Zero-point isotope shift between ²⁷Al¹⁴N and ²⁷Al¹⁵N

The ³Π state of ²⁷Al¹⁴N, not rotating and with electron spin ignored, is modelled in cm⁻¹ on the whole line by

H = −5.28476 d²/dx² + V, V = 26080y² − 1700y³ + 1300y⁴ − 500y⁵, y = 1 − e⁻ˣ < 1.

Here x = 1.7(r − 1.792) for a bond length r in Å, and the reduced mass 9.21869 u gives the kinetic coefficient K = 5.28476. V was fitted to B3LYP/def2-TZVPP energies from 1.56 to 2.23 Å (rms error 5 cm⁻¹ about its unrounded minimum) and made to keep a single well outside that range; the rounded numbers define H.

For ²⁷Al¹⁵N (reduced mass 9.64055 u) V is the same and K = 5.0535. With E(K) the lowest eigenvalue, bound Δ = E(5.28476) − E(5.0535), and the rms spread of r in ²⁷Al¹⁴N. All claims are about this model, not about experiment.

Bounds, including derived ones and any figure marked "at least", are rounded outwards (lower ones down, upper ones up). Percentages of Δ come from the printed bounds, and ⟨V⟩ is the printed upper bound less the kinetic energy.

Sturm's theorem gives V ≥ 25180y², a Morse curve, so at each K used below

E(K) ≥ √(25180K) − K/4.

This is 363.46 for ²⁷Al¹⁴N and 355.45 for ²⁷Al¹⁵N. The state exp(−px − be⁻ˣ) has kinetic energy Kp/2. For ²⁷Al¹⁴N, p = 69.75 and b = 70.3 give 184.3060 and ⟨V⟩ ≈ 185.7211, so E ≤ 370.0271, with energy variance 7.423. For ²⁷Al¹⁵N, p = 71.45 and b = 72 give 180.5363 and ⟨V⟩ ≈ 181.3307, so E ≤ 361.8670, with energy variance 6.717. From V ≥ 25100y², the next levels are at least 1080.7 and 1057. Temple's inequality subtracts 7.423/710.67 and 6.717/695.13, leaving the lower bounds 370.0166 and 361.8572.

Subtracting gives 1 ≤ Δ ≤ 15 with the Morse bound. But H is linear in K, so E(K) is concave, and the slope Δ/0.23126 lies between those of chords reaching a distance h further out on either side, to fictitious masses. Errors in E are then multiplied by 0.23126/h, while curvature costs more as h grows. With h = 3, the Morse formula gives E(8.28476) ≥ 454.66 and E(2.0535) ≥ 226.87, so

(454.66 − 370.0271)/3 ≤ Δ/0.23126 ≤ (361.867 − 226.87)/3, or 6.5 ≤ Δ ≤ 10.5.

The table repeats this with three grades of bound on E, each also calculated at the fictitious masses. The last multiplies the trial state by a sextic in y (5 ms per mass), which gives [370.0239468, 370.0239469] and [361.8638413, 361.8638414] for the two real ones.

Δ from | Morse | Temple | Temple, 7 functions
subtraction | [1, 15] | [8.149, 8.170] | [8.1601054, 8.1601056]
h = 3 | [6.5, 10.5] | [7.1, 10.1] | [7.1, 10.1]
h = 0.8 | [5.7, 10.4] | [7.77, 8.62] | [7.78, 8.62]
h = 0.2 | [0, 16] | [7.98, 8.35] | [7.99, 8.34]
h = 0.05 | [−23, 38] | [8.00, 8.32] | [8.05, 8.28]
h = 0.01 | [−145, 157] | [7.83, 8.49] | [8.06, 8.26]

With the Morse bound, chords at h = 3 narrow the width from 172% of Δ to 49%. With Temple's, subtraction (0.26% of Δ) beats the best chords (3.9%, at h = 0.05). With 7 functions, subtraction (2.5×10⁻⁶% of Δ) beats the best chords (2.5%, at h = 0.01). The table's best ends give 8.1601054 ≤ Δ ≤ 8.1601056 cm⁻¹. The harmonic rule √26080·(√5.28476 − √5.0535) = 8.21377 is too high by at least 0.053; less the Morse term 0.23126/4 it is 8.15596, too low by at least 0.0041.

The slope dE/dK is ⟨−d²/dx²⟩. Chords to K = 5.28476 ± 0.005, with 11 functions, put it between 34.8842 and 34.9009, so Heisenberg's inequality gives Var x ≥ 1/(4·34.9009). In the other direction, the sum rule Σₙ(Eₙ − E₀)|x₀ₙ|² = 5.28476 gives Var x ≤ 5.28476/(E₁ − E₀). From V ≥ 25100y², E₂ ≥ 1788, and Lehmann's method with 10 functions proves E₁ − E₀ ≥ 731.594. Dividing by the scale 1.7 Å⁻¹, the rms spread of r in ²⁷Al¹⁴N lies in [4.978, 5.000] pm. A grid solution has 4.989 pm, with 0.82% of the sum rule beyond n = 1 (both uncertified). The harmonic value 4.9627 pm is too low by at least 0.015 pm.

Gaps and ratios use the printed bounds unless stated. Intermediate decimals and uncertified values are each rounded from full precision.